Free energy of the spin-½ Kitaev–Heisenberg model on the square–octagon lattice at T = 12

The infinite square–octagon lattice has sites A, B, C and D in each cell (x,y). With a bare letter meaning cell 0, the bonds of type 1 are the translates of A–B and C–D; those of type 2 are the translates of A–C and B–D; those of type 3 are the translates of A–D(0,−1) and B–C(−1,0). Each site has Pauli matrices X, Y, Z, and H is the sum of 5 XᵢXⱼ + YᵢYⱼ + ZᵢZⱼ over bonds of type 1, XᵢXⱼ + 5 YᵢYⱼ + ZᵢZⱼ over bonds of type 2 and XᵢXⱼ + YᵢYⱼ + 5 ZᵢZⱼ over bonds of type 3. Bound f = −T ln tr e^(−H/T) per site.

Bounds are rounded outwards (lower ones down, upper ones up). Gaps and their scale Δ come from the printed numbers, and Δ is rounded up.

Cover the lattice with copies of a tile of N sites. The product of their Gibbs states gives Nf ≤ −T ln tr e^(−H_tile/T) + ⟨cut bonds⟩ (Gibbs–Bogoliubov). For a lower bound, put bonds related by H's symmetries in one class, and divide each coupling in the tile by the share of its class that the tiles keep. H is then the mean of that tiling's symmetric images, and as f is concave in H, Nf is at least the scaled tile's free energy.

The tile 1 = A, 2 = B, 3 = C, 4 = D has these levels.
even number of ↓: −2 − 2√73, 2 − 2√33, −4, 0 (×2), 4, 2 + 2√33, −2 + 2√73
odd number of ↓: −12 (×2), −8 (×2), 8 (×2), 12 (×2)
The trace is e^(1.59) + 2e^(1) + e^(0.79) + 2e^(2/3) + e^(1/3) + … ≈ 22.9282, and the cut bonds average zero, so f ≤ −9.3971. It lacks a class of bond, and so gives no lower bound.

These are the bounds from the most compact tiles found, with times that leave out that search.
N | bonds kept | f ≥ | f ≤ | time
4 | 4 of 6 | – | −9.3971 | 0.01 s
8 | 9 of 12 | −10.9812 | −9.5123 | 0.05 s

Now order the sites by y, then x, then letter. Give each a shield, a few earlier sites, and let h be its bonds to earlier sites. By strong subadditivity, f is at least the mean over sites of ⟨h⟩ − T[S(site and shield) − S(shield)]. Each term alone is at least −T ln λmax(R), where R is e^(−h/T) traced over the site.
A has the earlier neighbour D(0,−1), and R = 2.197. Its shield then grows by C(−1,0), D(1,−1), D(−1,0).
B has the earlier neighbours A, C(−1,0), and R has eigenvalues 2.214, 2.421 (×2), 2.552. Its shield then grows by D(1,−1), D(−1,0).
C has the earlier neighbour A, and R = 2.197. Its shield then grows by B, D(1,−1), D(2,−1).
D has the earlier neighbours C, B, and R has eigenvalues 2.214, 2.421 (×2), 2.552. Its shield then grows by D(−1,0), D(−2,0).
So −3 ln(2.197 × 2.552 × 2.197 × 2.552) gives f ≥ −10.35. The Markov entropy decomposition instead minimizes that mean over density matrices that agree wherever their images under H's symmetries overlap, with shields grown to k sites. Its gap to the best tiling's f ≤ −9.5123 is given relative to Δ = 1.65, the most that the best lower bound lets f lie below −T ln 2.
k | unknown averages | f ≥ | gap/Δ | time
1 | 10 | −10.0316 | 31% | 0.1 s
2 | 13 | −9.9803 | 28% | 0.07 s
3 | 111 | −9.9724 | 28% | 0.2 s
4 | 443 | −9.9579 | 27% | 0.7 s

These are some uncertified averages in the density matrices that attain those bounds, with a dash where none of them holds the sites.
average | k = 1 | k = 2 | k = 4
⟨XX⟩ on A, B | −0.383 | −0.375 | −0.371
⟨YY⟩ on A, B | −0.166 | −0.124 | −0.121
⟨ZZ⟩ on A, B | −0.142 | −0.124 | −0.110
⟨XX⟩ on A, D(0,−1) | −0.140 | −0.111 | −0.111
⟨ZZ⟩ on A, D(0,−1) | −0.387 | −0.392 | −0.378
⟨XX⟩ on A, C(−1,0) | 0.188 | 0.035 | 0.032
⟨XX⟩ on D(0,−1), C(−1,0) | – | −0.055 | −0.003
⟨XX⟩ on C, B | 0.236 | 0.063 | 0.063

For comparison, the high-temperature series −T ln 2 − (81/4)T⁻¹ − (15/2)T⁻² + (3237/8)T⁻³ is no bound. It is set beside the bounds on f here.
T | k = 3 ≥ | tiles ≤ | series
48 | −33.696 | −33.587 | −33.693
24 | −17.482 | −17.262 | −17.463
12 | −9.973 | −9.512 | −9.823
6 | −7.151 | −6.208 | −5.869
3 | −6.554 | −5.100 | 5.323